Is there a gap in a qutrit chain with the moves 01 ↔ 10, 11 ↔ 20 and 12 ↔ 21?

Each site of an infinite chain has the states |0⟩, |1⟩, |2⟩, and H = Σhᵢ, where hᵢ acts on 2 consecutive sites as P₁ + P₂ + P₃ + P₄, with orthogonal projectors on
P₁: |01⟩ − 2|10⟩
P₂: |11⟩ − 2|20⟩
P₃: 3|12⟩ − |21⟩
P₄: |02⟩
Bound Δ, the infimum of the positive spectrum over all finite defects and domain walls between zero-energy states.

All bounds are rounded outwards (lower ones down, upper ones up). The percentage width comes from the printed bounds, as does the percentage after “at least”, which is rounded down.

The moves conserve the count N(1) + 2N(2). Up to period 3, the repeating patterns on which no term acts are 0 and 2.

Upper bounds. H maps a finite defect in such patterns only to other shapes and positions of it, and any positive level among these is at least Δ (z is the Bloch phase per step, tried at ±1). A search of hundreds of defects for low levels gave these examples:
- …000 222… cannot move. On it H = 1.
- …222 1 222… only hops, in steps of 1. On it 10H = 10 − 3z − 3z⁻¹. At z = 1 this is 2/5.
- …000 1 000… only hops, in steps of 1. On it 5H = 5 − 2z − 2z⁻¹. At z = 1 this is 1/5.

On 3 sites, h₁+h₂ splits the strings on which it acts into connected classes:
001 010 100: [[1,−2,0], [−2,5,−2], [0,−2,4]]/5, eigenvalues 0, 3/5, 7/5
002 (and 1 more with this spectrum): 1
011 020 101 110 200: [[2,−2,−2,0,0], [−2,9,0,0,0], [−2,0,5,−2,0], [0,0,−2,5,−2], [0,0,0,−2,4]]/5, characteristic polynomial (x − 1)(625x⁴ − 2500x³ + 3025x² − 1050x + 64), eigenvalues 0.0769, 0.445, 1, 1.55, …
012 021 102: [[11,−3,−4], [−3,11,0], [−4,0,18]]/10, characteristic polynomial (x − 2)(25x² − 50x + 23), eigenvalues (5 − √2)/5, (5 + √2)/5, 2
111 120 201 210: [[4,−4,−4,0], [−4,17,0,−3], [−4,0,10,−4], [0,−3,−4,9]]/10, characteristic polynomial 25x⁴ − 100x³ + 125x² − 50x + 2, eigenvalues 0.0449, 0.704, 1.30, 1.96
112 121 202 211 220: [[11,−3,−4,0,0], [−3,10,0,−3,0], [−4,0,18,0,0], [0,−3,0,3,−4], [0,0,0,−4,8]]/10, characteristic polynomial (x − 1)(2500x⁴ − 10000x³ + 12275x² − 4550x + 4), eigenvalues 0.000881, 0.697, 1, 1.30, …
122 212 221: [[9,−3,0], [−3,10,−3], [0,−3,1]]/10, eigenvalues 0, 7/10, 13/10

A short certificate, checked exactly, is M = 0.52{h₁,h₂} + 0.35{h₂,h₃} + 0.13{h₃,h₄} + 0.7{h₁,h₃} + 0.3{h₂,h₄} + {h₁,h₄} + ΣᵢΣ_P aᵢ(P) Pᵢ ≥ 0, where h = ΣP:
projector | a₁, a₂, a₃, a₄ | 1 − Σa
P₁ | 0.2, 0.4, 0.23, 0.03 | 0.14
P₂ | 0.2, 0.2, 0.3, 0.16 | 0.14
P₃ | 0.06, 0.5, 0.25, 0.05 | 0.14
P₄ | 0.2, 0.4, 0.2, 0.06 | 0.14
The anticommutators have total weight 1 at each distance up to 3, as in H², and farther terms commute and have products ≥ 0. So the translates of M add up to at most H² − 0.14H, and Δ ≥ 0.14.

Lower bounds. Let εₘ be the least nonzero level of m consecutive terms with open ends. Terms more than 1 apart commute, so their products are ≥ 0, and ‖h‖ ≤ 1. Squaring the block and adding its translates, as Knabe did, then gives Δ ≥ (mεₘ − 1)/(m − 1), which no length below makes positive. More flexibly, a semidefinite program makes Σᵢⱼhᵢhⱼ/(m − |i − j|) − γΣhᵢ/m + Y⊗1 − 1⊗Y ≥ 0 on the block, where Y acts on the excited states of m − 1 terms, within each class of strings that they connect. Over all translates Y cancels and only distant products are missing, so H² ≥ γH and Δ ≥ γ.
m | largest matrix | εₘ ≥ | in the class of | unknowns in Y | γ | seconds
2 | 5 | 0.000881 | 112 | 4 | fails (≈ −0.93) | 0.02
3 | 12 | 0.000886 | 1122 | 54 | 0.199999 | 0.05
4 | 30 | 0.000886 | 11222 | – | not run | 0.01
5 | 76 | 0.000886 | 112222 | – | not run | 0.04
6 | 196 | 0.000886 | 1122222 | – | not run | 0.1

What mattered at m = 3. Each version of that inequality is limited by a worst block state (uncertified), whose products at distance 0, 1, … add up to about the best γ, in units of its energy. With Y = 0 it has 1, 50, 49% of its energy on successive terms, whereas Y forces equal shares.
version | % of its energy in the leading parts of h | products by distance | γ
Y = 0 | P₂: 49, P₄: 40, P₃: 11 | 1.000, −1.500, 0.006 | none
no products beyond distance 1 | P₁: 86, P₂: 10, P₃: 3, P₄: 1 | 1.000, −0.811 | 0.188
full | P₁: 100 | 1.000, −0.800, ≈0 | 0.199999

So 0.199999 ≤ Δ ≤ 1/5, a width of under 0.001% of the upper bound. The level ε₆ ≤ 0.000887, with ≈0, ≈0, ≈0, 1, 50, 49% of its energy on successive terms, lies at least 99% below Δ: the ends put it inside the bulk gap.